Effective mass along ∇x from the ground state's density, in a simple cubic lattice with space group Pm3̄n

In the infinite continuum, H = −∇² + (∇²√ρ)/√ρ has ground state √ρ, where

ρ = 1 + 0.08 C₁ − 0.08 C₂ + 0.5 C₃
C₁ = cos(x + y) + cos(x − y) + cyclic
C₂ = cos 2x cos y − cos 2x cos z + cyclic
C₃ = cos 2x cos y cos z + cyclic

For small k along ∇x the lowest band is φ|k|². Bound φ = m/m*, which is also a mean-field condensate's superfluid fraction at this density. “+ cyclic” adds the two images, under x → y → z → x, of all the terms before it in its sum.

Bounds are rounded outwards (lower ones down, upper ones up). Percentages come from the printed numbers.

For periodic u, the state √ρ exp(iκ(x + u)) has energy κ²J, where J = ⟨ρ|∇(x + u)|²⟩ is a mean over the cell. The best u is exact to order κ², so φ = min J. Subdividing the cell proves 0.22 ≤ ρ ≤ 2.99, so φ ≥ 0.22. By Cauchy–Schwarz, any conserved current also gives a lower bound. A uniform one gives φ ≥ 1/⟨1/ρ⟩ ≥ 0.87, and straight streamlines (Leggett) the mean of each line's harmonic mean, φ ≥ 0.89. At fixed x, ρ averages to 1, so no u(x) improves on φ ≤ 1.

Any u has a residual r = ∇·ρ∇(x + u), and correcting it would lower J by exactly ⟨r (−∇·ρ∇)⁻¹ r⟩. Replacing ρ there by its extremes puts the minimum between J − R/0.22 and J − R/2.99, where R = ⟨r (−∇²)⁻¹ r⟩. These 33 waves are needed, with −∇²f = tf:

wave | t | mean square
f₁ = sin x cos y + sin x cos z | 2 | 1/2
f₂ = sin 2x cos y − sin 2x cos z | 5 | 1/2
f₃ = sin x cos 2y − sin x cos 2z | 5 | 1/2
f₄ = sin 2x cos y cos z | 6 | 1/8
f₅ = sin x cos 2y cos z + sin x cos y cos 2z | 6 | 1/4
f₆ = sin 2x | 4 | 1/2
f₇ = sin 2x cos 2y + sin 2x cos 2z | 8 | 1/2
f₈ = sin 2x cos 2y cos z − sin 2x cos y cos 2z | 9 | 1/4
f₉ = sin 3x cos y + sin 3x cos z | 10 | 1/2
f₁₀ = sin x cos 3y + sin x cos 3z | 10 | 1/2
f₁₁ = sin x cos 3y cos z − sin x cos y cos 3z | 11 | 1/4
f₁₂ = sin 2x cos 2y cos 2z | 12 | 1/8
f₁₃ = sin 3x cos 2y − sin 3x cos 2z | 13 | 1/2
f₁₄ = sin 2x cos 3y − sin 2x cos 3z | 13 | 1/2
f₁₅ = sin 3x cos 2y cos z + sin 3x cos y cos 2z | 14 | 1/4
f₁₆ = sin 2x cos 3y cos z + sin 2x cos y cos 3z | 14 | 1/4
f₁₇ = sin x cos 3y cos 2z + sin x cos 2y cos 3z | 14 | 1/4
f₁₈ = sin 4x | 16 | 1/2
f₁₉ = sin 4x cos y − sin 4x cos z | 17 | 1/2
f₂₀ = sin 2x cos 3y cos 2z − sin 2x cos 2y cos 3z | 17 | 1/4
f₂₁ = sin x cos 4y − sin x cos 4z | 17 | 1/2
f₂₂ = sin 4x cos y cos z | 18 | 1/8
f₂₃ = sin 3x cos 3y + sin 3x cos 3z | 18 | 1/2
f₂₄ = sin 3x cos 3y cos z − sin 3x cos y cos 3z | 19 | 1/4
f₂₅ = sin 4x cos 2y + sin 4x cos 2z | 20 | 1/2
f₂₆ = sin 2x cos 4y + sin 2x cos 4z | 20 | 1/2
f₂₇ = sin 4x cos 2y cos z − sin 4x cos y cos 2z | 21 | 1/4
f₂₈ = sin 2x cos 4y cos z − sin 2x cos y cos 4z | 21 | 1/4
f₂₉ = sin x cos 4y cos 2z − sin x cos 2y cos 4z | 21 | 1/4
f₃₀ = sin 3x cos 3y cos 2z + sin 3x cos 2y cos 3z | 22 | 1/4
f₃₁ = sin 2x cos 3y cos 3z | 22 | 1/8
f₃₂ = sin 4x cos 2y cos 2z | 24 | 1/8
f₃₃ = sin 2x cos 4y cos 2z + sin 2x cos 2y cos 4z | 24 | 1/4

∇x·∇C₁ = −2 f₁, ∇x·∇C₂ = −2 f₂ + f₃ and ∇x·∇C₃ = −2 f₄ − f₅. So u = 0 has r = −0.16 f₁ + 0.16 f₂ − 0.08 f₃ − f₄ − 0.5 f₅ and R = 0.16²×(1/2)/2 + 0.16²×(1/2)/5 + 0.08²×(1/2)/5 + 1²×(1/8)/6 + 0.5²×(1/4)/6 ≈ 0.04085, giving 0.814 ≤ φ ≤ 0.987, which gains nothing from below. Next vary u in f₁, f₂, f₄ and f₅.

−∇·(C₁∇f₁) = f₁ + 6 f₄ + 3 f₅ + 2 f₆ + 2 f₇
−∇·(C₂∇f₁) = −(1/4) f₂ + (1/4) f₃ − (3/2) f₈ + 2 f₁₁ + (5/4) f₁₃ − (5/4) f₁₄
−∇·(C₃∇f₁) = (1/4) f₁ + (1/2) f₄ − (1/4) f₅ + (1/2) f₇ + (3/4) f₉ + 2 f₁₂ + (5/4) f₁₅ + (5/4) f₁₆
−∇·(C₁∇f₂) = −4 f₂ + 2 f₃ + 6 f₈ + 4 f₁₃
−∇·(C₂∇f₂) = −(1/4) f₁ + 3 f₄ + (3/2) f₅ − 2 f₇ − (5/4) f₉ − (5/4) f₁₀ − 6 f₁₂ + (7/2) f₁₅ + (7/2) f₁₆ + 4 f₁₈ − 9 f₂₂ − (9/4) f₂₃ + (5/2) f₂₅
−∇·(C₃∇f₂) = −(1/2) f₃ + (5/4) f₁₁ − (3/2) f₁₃ − 2 f₁₉ + (9/4) f₂₄ + (5/2) f₂₇
−∇·(C₁∇f₄) = (3/2) f₁ + (5/2) f₅ + 2 f₆ + 3 f₇ + (7/2) f₉ + 4 f₁₂ + (9/2) f₁₅
−∇·(C₂∇f₄) = (3/4) f₂ − (5/4) f₈ − (3/2) f₁₁ + (7/4) f₁₄ − (9/4) f₁₉ + (9/4) f₂₀ − (5/2) f₂₄ + (11/4) f₂₇
−∇·(C₃∇f₄) = (1/8) f₁ + (3/8) f₅ + (5/8) f₉ + (5/8) f₁₀ + (7/8) f₁₅ + (7/8) f₁₇ + f₁₈ + (9/8) f₂₃ + (5/4) f₂₅ + (11/8) f₃₀ + (3/2) f₃₂
−∇·(C₁∇f₅) = (3/2) f₁ + 5 f₄ + (5/2) f₅ + 3 f₇ + (7/2) f₁₀ + 8 f₁₂ + (9/2) f₁₆ + (9/2) f₁₇
−∇·(C₂∇f₅) = (3/4) f₂ + (5/4) f₈ − (3/2) f₁₁ − (7/4) f₁₃ − (9/4) f₂₀ + (9/4) f₂₁ + (5/2) f₂₄ − (11/4) f₂₈ + (11/4) f₂₉
−∇·(C₃∇f₅) = −(1/8) f₁ + (3/4) f₄ − (3/8) f₅ + (1/2) f₆ + (1/2) f₇ + (5/8) f₉ − (5/8) f₁₀ + (7/8) f₁₅ + (7/4) f₁₆ − (7/8) f₁₇ + (9/8) f₂₃ + (5/4) f₂₆ + (11/8) f₃₀ + (11/4) f₃₁ + (3/2) f₃₃

With coefficients c₁, c₂, c₄ and c₅, J = 1 + 0.16 c₁ − 0.16 c₂ + 0.25 c₄ + 0.25 c₅ + 1.1025 c₁² + 0.02 c₁c₂ + 0.1825 c₁c₄ + 0.0575 c₁c₅ + 2.34 c₂² − 0.06 c₂c₄ − 0.06 c₂c₅ + 0.75 c₄² + 0.19375 c₄c₅ + 1.503125 c₅². Near its minimum, u = −0.06 f₁ + 0.03 f₂ − 0.15 f₄ − 0.07 f₅ has J ≈ 0.9652 and
r = 0.0031 f₁ + 0.0076 f₂ − 0.0785 f₃ + 0.00525 f₄ − 0.0105 f₅ + 0.0511 f₆ + 0.0901 f₇ + 0.0008 f₈ + 0.13025 f₉ + 0.0416 f₁₀ − 0.00195 f₁₁ + 0.1384 f₁₂ + 0.0167 f₁₃ − 0.015 f₁₄ + 0.19615 f₁₅ + 0.13235 f₁₆ + 0.0602 f₁₇ + 0.0846 f₁₈ + 0.057 f₁₉ − 0.0144 f₂₀ − 0.0126 f₂₁ − 0.0216 f₂₂ + 0.11835 f₂₃ − 0.01775 f₂₄ + 0.09975 f₂₅ + 0.04375 f₂₆ − 0.0705 f₂₇ + 0.0154 f₂₈ − 0.0154 f₂₉ + 0.15125 f₃₀ + 0.09625 f₃₁ + 0.1125 f₃₂ + 0.0525 f₃₃.
Then R ≈ 0.00517 (its largest parts being 16% from f₉, 13% from f₁₅ and 12% from f₃), so 0.941 ≤ φ ≤ 0.964. The best u has the symmetry of ∇x·∇ρ, and all such waves up to a cutoff give:

symmetrized waves in u | J ≤ | φ ≥ | φ ≤ | width/(1 − φ) | time
6 with t ≤ 6 | 0.965 | 0.945 | 0.963 | 46% | 0.9 ms
14 with t ≤ 13 | 0.9629 | 0.9528 | 0.9622 | 24% | 1 ms
32 with t ≤ 22 | 0.9610 | 0.9592 | 0.9608 | 4.1% | 17 ms
72 with t ≤ 40 | 0.96060 | 0.96034 | 0.96058 | 0.61% | 6 ms
160 with t ≤ 68 | 0.960525 | 0.960497 | 0.960523 | 0.066% | 31 ms
357 with t ≤ 117 | 0.9605167 | 0.9605150 | 0.9605166 | 0.0041% | 87 ms
553 with t ≤ 160 | 0.96051621 | 0.96051597 | 0.96051620 | 0.00058% | 75 ms

So 1.04110685 ≤ m*/m ≤ 1.04110711. Second order in ρ − 1 gives 1 − 0.04085, which is provably too low, by about 3.5% of 1 − φ.

Changing the modulation gives:

ρ | second order | certified φ
1 + 0.04 C₁ − 0.04 C₂ + 0.25 C₃ | 0.9898 | [0.9902, 0.9903]
1 − 0.08 C₂ + 0.5 C₃ | 0.9656 | [0.9645, 0.9646]
1 + 0.08 C₁ + 0.5 C₃ | 0.9624 | [0.9637, 0.9638]
1 + 0.08 C₁ − 0.08 C₂ | 0.9904 | [0.9901, 0.9902]